Five particles on a line with contact forces, of masses 2, 2, 2, 1 and 1

In the 1D continuum (ħ = 1), five particles with masses 2, 2, 2, 1 and 1 have
H = p₁²/4 + p₂²/4 + p₃²/4 + p₄²/2 + p₅²/2 − δ(x₁₂) − δ(x₁₃) − 2δ(x₁₄) − 2δ(x₁₅) − δ(x₂₃) − 2δ(x₂₄) − 2δ(x₂₅) − 2δ(x₃₄) − 2δ(x₃₅) − 4δ(x₄₅).
E is the bottom of the spectrum at zero total momentum, with no exchange symmetry imposed. Here xᵢⱼ = xᵢ − xⱼ.

Final and intermediate bounds are rounded outwards (lower ones down, upper ones up). Percentage gaps come from the printed bounds.

1. Pairs. If the momentum k is conjugate to a separation x, the lowest level of ak² − gδ(x) is −g²/(4a). A sum of such terms is at least the sum of their minima, and repulsions can be dropped. If each particle splits its kinetic energy equally among its pairs, they get a = 1/8, 1/8, 3/16, 3/16, 1/8, 3/16, 3/16, 3/16, 3/16, 1/4, and E ≥ −(3/(1/8) + 6·4/(3/16) + 16/(1/4))/4 = −54.

2. Local energy. The kinks of ψ = exp(−(1/3)(3|x₁₂| + 3|x₁₃| + 4|x₁₄| + 4|x₁₅| + 3|x₂₃| + 4|x₂₄| + 4|x₂₅| + 4|x₃₄| + 4|x₃₅| + 6|x₄₅|)) cancel every δ. With the particles in a given order, ψ decays along each gap at a rate that sums the coefficients across it. Let Q = Σ (change of rate at a particle)²/(its mass). With rates in units of 1/3, Hψ/ψ = −(1/18)Q. Up to symmetry, with relative multiplicities marked ×, the orders are
12345 (×2): rates 14, 22, 24, 18; Q = 14²/2 + 8²/2 + 2²/2 + 6² + 18² = 492
12435 (×2): rates 14, 22, 24, 18; Q = 14²/2 + 8²/2 + 2² + 6²/2 + 18² = 476
12453 (×2): rates 14, 22, 24, 14; Q = 14²/2 + 8²/2 + 2² + 10² + 14²/2 = 332
14235 (×2): rates 14, 24, 24, 18; Q = 14²/2 + 10² + 6²/2 + 18² = 540
14253: rates 14, 24, 24, 14; Q = 14²/2 + 10² + 10² + 14²/2 = 396
41235: rates 18, 24, 24, 18; Q = 18² + 6²/2 + 6²/2 + 18² = 684
By Barta's inequality the worst order, 41235, gives E ≥ −(1/18)·684 = −38.

3. The same ψ as a trial state. An order's weight is its relative multiplicity (1 unless marked) over the product of its rates:
Σ weights = 2/133056 + 2/133056 + 2/103488 + 2/145152 + 1/112896 + 1/186624 ≤ 0.000077384,
Σ weights·Q = 984/133056 + 952/133056 + 664/103488 + 1080/145152 + 396/112896 + 684/186624 ≥ 0.035579,
so E ≤ −(1/18)·0.035579/0.000077384 ≤ −25.54.

Result: −38 ≤ E ≤ −25.54. Relative to the trial state's total binding, 25.54, the gaps are 111% (equal shares) and 48.8% (local energy). Orders equivalent to 41235 hold 6.9% of ψ², and those equivalent to 12453, with the largest weight, hold 25.0%.

The same argument bounds each pair of fragments. Their largest Q add up to one of these values, each shown for one split:
2345 and 1: 14² + 3²/2 + 3²/2 + 14² = 401
1235 and 4: 10²/2 + 4²/2 + 2²/2 + 12² = 204
345 and 12: 10² + 10² + 3²/2 + 3²/2 = 209
235 and 14: 7²/2 + 1²/2 + 8² + 4²/2 + 4² = 113
123 and 45: 6²/2 + 6²/2 + 6² + 6² = 108
So the break-up threshold is at least −(1/18)·401 ≥ −22.28, and the cluster is bound by at least 3.26.

Second case. Five particles with masses 2, 2, 2, 1 and 1 have
H = p₁²/4 + p₂²/4 + p₃²/4 + p₄²/2 + p₅²/2 − 3δ(x₁₂) − 3δ(x₁₃) − 2δ(x₁₄) − 2δ(x₁₅) − 3δ(x₂₃) − 2δ(x₂₄) − 2δ(x₂₅) − 2δ(x₃₄) − 2δ(x₃₅) − 2δ(x₄₅).

1. Pairs. If each particle splits its kinetic energy equally among its pairs, they get a = 1/8, 1/8, 3/16, 3/16, 1/8, 3/16, 3/16, 3/16, 3/16, 1/4, and E ≥ −(3·9/(1/8) + 6·4/(3/16) + 4/(1/4))/4 = −90.

2. Local energy. The kinks of ψ = exp(−(1/3)(9|x₁₂| + 9|x₁₃| + 4|x₁₄| + 4|x₁₅| + 9|x₂₃| + 4|x₂₄| + 4|x₂₅| + 4|x₃₄| + 4|x₃₅| + 3|x₄₅|)) cancel every δ. With rates in units of 1/3, Hψ/ψ = −(1/18)Q. Up to symmetry, with relative multiplicities marked ×, the orders are
12345 (×2): rates 26, 34, 24, 15; Q = 26²/2 + 8²/2 + 10²/2 + 9² + 15² = 726
12435 (×2): rates 26, 34, 33, 15; Q = 26²/2 + 8²/2 + 1² + 18²/2 + 15² = 758
12453 (×2): rates 26, 34, 33, 26; Q = 26²/2 + 8²/2 + 1² + 7² + 26²/2 = 758
14235 (×2): rates 26, 33, 33, 15; Q = 26²/2 + 7² + 18²/2 + 15² = 774
14253: rates 26, 33, 33, 26; Q = 26²/2 + 7² + 7² + 26²/2 = 774
41235: rates 15, 33, 33, 15; Q = 15² + 18²/2 + 18²/2 + 15² = 774
By Barta's inequality a worst order, 14235, gives E ≥ −(1/18)·774 = −43.

3. The same ψ as a trial state.
Σ weights = 2/318240 + 2/437580 + 2/758472 + 2/424710 + 1/736164 + 1/245025 ≤ 0.000023641,
Σ weights·Q = 1452/318240 + 1516/437580 + 1516/758472 + 1548/424710 + 774/736164 + 774/245025 ≥ 0.017880,
so E ≤ −(1/18)·0.017880/0.000023641 ≤ −42.017.

Result: −43 ≤ E ≤ −42.017. Relative to the trial state's total binding, 42.017, the gaps are 114% (equal shares) and 2.3% (local energy). Orders equivalent to 14235 hold 19.9% of ψ², and those equivalent to 12345, with the largest weight, hold 26.6%.

The same argument bounds each pair of fragments. Their largest Q add up to one of these values, each shown for one split:
2345 and 1: 11² + 9²/2 + 9²/2 + 11² = 323
1235 and 4: 22²/2 + 4²/2 + 4² + 22²/2 = 508
345 and 12: 7² + 7² + 9²/2 + 9²/2 = 179
235 and 14: 13²/2 + 13²/2 + 4²/2 + 4² = 193
123 and 45: 18²/2 + 18²/2 + 3² + 3² = 342
So the break-up threshold is at least −(1/18)·508 ≥ −28.223, and the cluster is bound by at least 13.794.